18 strictly correlated electrons in an exponential cloud

In continuous three-dimensional space, 18 electrons have a density ρ ∝ exp(−2r). Pairs at distance d repel with w = 1/d. V is the least mean repulsion of any plan, a joint distribution of the 18 positions with density ρ.

Bounds on V are rounded outwards (lower ones down, upper ones up), and percentages come from the printed numbers unless stated otherwise.

A first bound uses only ∫r²ρ = 18·3 = 54. As Σ_{i<j} d² = 18Σ|r_i|² − |Σr_i|², the mean d² of the 153 pairs is at most (2/17)·54 ≈ 6.35, and since w is falling and convex in d², V is at least 153 times w at that d²: V ≥ 60.7.

Upper bounds. The mean number N(r) within r is 1, 2, … at r = 0.427, 0.578, 0.700, 0.811, 0.916, 1.02, 1.12, 1.23, 1.34, 1.45, 1.58, 1.72, 1.87, 2.06, 2.28, 2.58, 3.08. Cut ρ into 1800 thin shells of equal weight, deal them into 100 equally likely configurations, optimize each one's angles and rotate it at random. Placing electrons at N(r) = t, 1 + t, 2 + t, … for 0 < t < 1 gives V ≤ 82.404, the zigzag t, 2 − t, 2 + t, 4 − t, 4 + t, … gives 82.297, and annealing the deal gives 82.275 (10 s).

Lower bounds. Suppose w ≥ g = u(r) + u(r′) + Σ_{l≤L} K_l(r, r′) P_l(cos θ) at all radii and mutual angles θ, where each kernel K_l is positive semidefinite. Summed over all pairs and self-pairs, its term is a sum of squared multipole moments, which average at least those of ρ (zero for l > 0). So V ≥ 17∫ρu + ½∬ρρK₀ − ½Σ∫ρK_l(r, r). A semidefinite program finds g in 20 radial splines, and interval arithmetic checks it everywhere, lowering it slightly where needed. Gaps to the best plan are relative to its repulsion:
L | unknowns | V ≥ | gap | time | g at r = r′ = 1.3
0 | 210 | 60.347 | 27% | 5 s | 0.385
1 | 420 | 77.595 | 5.7% | 10 s | 0.542 + 0.237 cos θ
2 | 630 | 80.833 | 1.8% | 11 s | 0.591 + 0.306 cos θ + 0.100 P₂
3 | 840 | 82.010 | 0.32% | 14 s | 0.625 + 0.373 cos θ + 0.175 P₂ + 0.061 P₃
4 | 1050 | 82.175 | 0.12% | 15 s | 0.638 + 0.398 cos θ + 0.209 P₂ + 0.086 P₃ + 0.022 P₄
6 | 1470 | no gain | 0.12% | 20 s | 0.637 + 0.397 cos θ + 0.208 P₂ + 0.086 P₃ + 0.022 P₄
Terms of g under 0.0005 in size are left out.

So 82.175 ≤ V ≤ 82.275. What follows is uncertified. In the best plan, multipole fluctuations account for 7% of the unrounded gap (l = 1), 10% (l = 2), 13% (l = 3) and 7% (l = 4). The rest is any other l, w − g on the plan's pairs, and discretization.

The bound's derivative approximates the Kantorovich potential v = δV/δρ; a trap −v would balance the repulsion. The last three columns are averages over the best plan, for an electron at r and for the count within r:
r | N(r) | ρ | v − v(4.1) | r² × outward force | distance to nearest neighbour | count's variance
0.23 | 0.21 | 3.6 | 10.5 | 0.13 | 0.77 | 0.2
0.35 | 0.61 | 2.8 | 10.2 | 0.42 | 0.79 | 0.2
0.64 | 2.49 | 1.6 | 8.96 | 1.92 | 0.83 | 0.6
0.85 | 4.37 | 1.0 | 7.96 | 3.49 | 0.87 | 0.3
1 | 5.82 | 0.78 | 7.25 | 4.71 | 0.94 | 0.8
1.2 | 7.75 | 0.52 | 6.35 | 6.32 | 1.0 | 1.0
1.4 | 9.55 | 0.35 | 5.51 | 7.81 | 1.2 | 0.3
1.7 | 11.88 | 0.19 | 4.41 | 9.73 | 1.3 | 0.7
2 | 13.71 | 0.10 | 3.48 | 11.26 | 1.5 | 0.4
2.4 | 15.43 | 0.047 | 2.47 | 12.76 | 1.8 | 0.5
3.4 | 17.38 | 0.0064 | 0.768 | 14.84 | 2.6 | 0.4
4.1 | 17.79 | 0.0016 | 0 | 15.51 | 3.2 | 0.2

How closely the rounded series for g follow w at r = r′ = 1.3:
θ | w | L = 1 | L = 2 | L = 4 | L = 6
15° | 2.947 | 0.771 | 0.977 | 1.295 | 1.292
30° | 1.486 | 0.747 | 0.919 | 1.142 | 1.139
45° | 1.005 | 0.710 | 0.832 | 0.948 | 0.946
60° | 0.769 | 0.661 | 0.732 | 0.767 | 0.766
75° | 0.632 | 0.603 | 0.630 | 0.631 | 0.630
90° | 0.544 | 0.542 | 0.541 | 0.542 | 0.541
105° | 0.485 | 0.481 | 0.472 | 0.484 | 0.484
120° | 0.444 | 0.424 | 0.426 | 0.444 | 0.444
150° | 0.398 | 0.337 | 0.388 | 0.397 | 0.396
180° | 0.385 | 0.305 | 0.385 | 0.385 | 0.384

Each program's dual is a relaxed pair distribution. In any plan 18 + 2⟨Σ_{i<j} P_l(cos θ)⟩ is a mean square, but these distributions need to keep it nonnegative only for l ≤ L:
l | L = 1 | L = 2 | L = 4 | L = 6 | plan
1 | 0.1 | 0.2 | 0.3 | 0.3 | 0.3
2 | −129 | 0.5 | 0.9 | 0.9 | 0.4
3 | 42 | −117 | 2.0 | 2.0 | 2.5
4 | 121 | 120 | 11 | 10 | 8
5 | −11 | 1.6 | 6 | 6 | 5
6 | −58 | 90 | 65 | 65 | 67